Handy–Bessis bounds for the well 0.5 exp(2x) − 10 exp(x) + 0.5 exp(−x)

A particle on the whole line has H = p² + V, with V = 0.5 exp(2x) − 10 exp(x) + 0.5 exp(−x) and ħ = 2m = 1. Bound the lowest level, E₀.

Bounds, including derived ones, are rounded outwards (lower ones down, upper ones up). Widths and widening factors come from the printed numbers.

In z = eˣ the potential is 0.5z² − 10z + 0.5z⁻¹, and a prime is d/dx = z d/dz. The lowest state has no node, so μₜ = ∫zᵗψ dx are the moments of a positive measure. For a test function h, (H − E)h = R with
  R = −h″ + (0.5z² − 10z + 0.5z⁻¹ − E)h.
At E = E₀, ∫Rψ dx = 0. Taking h = zᵗ for any integer t gives
  0.5μₜ₊₂ − 10μₜ₊₁ − [t² + E]μₜ + 0.5μₜ₋₁ = 0
With μ₀ = 1, in terms of E, μ₁ and μ₋₁,
  μ₂ = 2E + 20μ₁ − μ₋₁
  μ₋₂ = 20 − μ₁ + 2μ₋₁ + 2Eμ₋₁
  μ₃ = −1 + 40E + 402μ₁ + 2Eμ₁ − 20μ₋₁
  μ₋₃ = 159 + 40E − 8μ₁ − 2Eμ₁ + 36μ₋₁ + 20Eμ₋₁ + 4E²μ₋₁

Their Hankel matrix must be positive, also when weighted by z. Where that fails, some h has R > 0, which the integral above forbids at E₀. At E = −46.7,
  h = 0.01z² − 0.5z + 7.96 − 40z⁻¹ + 70z⁻² + z⁻³
  h″ = 0.04z² − 0.5z − 40z⁻¹ + 280z⁻² + 9z⁻³
  R = 0.005z⁴ − 0.35z³ + 9.407z² − 122.445z + 806.482 − 2523.52z⁻¹ + 2959z⁻² + 72.7z⁻³ + 0.5z⁻⁴
R is positive for z > 0, with minimum 0.043 at z ≈ 10.0. As h > 0 too, the local energy E + R/h exceeds E, and E₀ > −46.7 (Barta).
The table has the best bounds found as more moments are used, each with an exactly checked h. Diagonalization guides the search for E. The interval's width is relative to the first excitation energy, E₁ − E₀ ≈ 12.2.

moments | matrix size | E₀ | width | seconds
z⁻² to z² | 3 | ≥ −50.0 | — | 0.03
z⁻³ to z³ | 4 | ≥ −49.6 | — | 0.04
z⁻⁴ to z⁴ | 5 | ≥ −46.4 | — | 0.06
z⁻⁵ to z⁵ | 6 | [−45.5, 3.8] | 4.0 | 0.1
z⁻⁶ to z⁶ | 7 | [−45.5, −40.0] | 0.45 | 0.09
z⁻⁷ to z⁷ | 8 | [−43.9, −40.0] | 0.32 | 0.08
z⁻⁸ to z⁸ | 9 | [−43.9, −42.2] | 0.14 | 0.1
z⁻¹⁰ to z¹⁰ | 11 | [−43.36, −42.46] | 0.074 | 0.1
z⁻¹² to z¹² | 13 | [−43.23, −43.00] | 0.019 | 0.2
z⁻¹⁴ to z¹⁴ | 15 | [−43.21, −43.077] | 0.011 | 0.2
z⁻¹⁶ to z¹⁶ | 17 | [−43.137, −43.110] | 0.0022 | 0.3

With moments from z⁻¹⁰ to z¹⁰: leaving out the matrix weighted by z widens the interval to [−43.36, −42.4], by a factor of 1.07.

Let E* be the lowest level for V = 0.5 exp(2x) − 5 exp(x) + 0.5 exp(−x). With test functions h,
  R = −h″ + (0.5z² − 5z + 0.5z⁻¹ − E)h
  0.5μₜ₊₂ − 5μₜ₊₁ − [t² + E]μₜ + 0.5μₜ₋₁ = 0
  μ₂ = 2E + 10μ₁ − μ₋₁
  μ₋₂ = 10 − μ₁ + 2μ₋₁ + 2Eμ₋₁
  μ₃ = −1 + 20E + 102μ₁ + 2Eμ₁ − 10μ₋₁
At E = −11.2,
  h = 2z² − 56z + 470 − 730z⁻¹ + 500z⁻² + z⁻³
  h″ = 8z² − 56z − 730z⁻¹ + 2000z⁻² + 9z⁻³
  R = z⁴ − 38z³ + 529.4z² − 3285.2z + 9136 − 9710.5z⁻¹ + 3230z⁻² + 252.2z⁻³ + 0.5z⁻⁴
R is positive for z > 0, with minimum 8.9 at z ≈ 5.06. Also h > 0, so E* > −11.2.
Moments from z⁻¹⁶ to z¹⁶ put E* in [−9.097, −9.059], and E* − E₀ in [34.013, 34.078].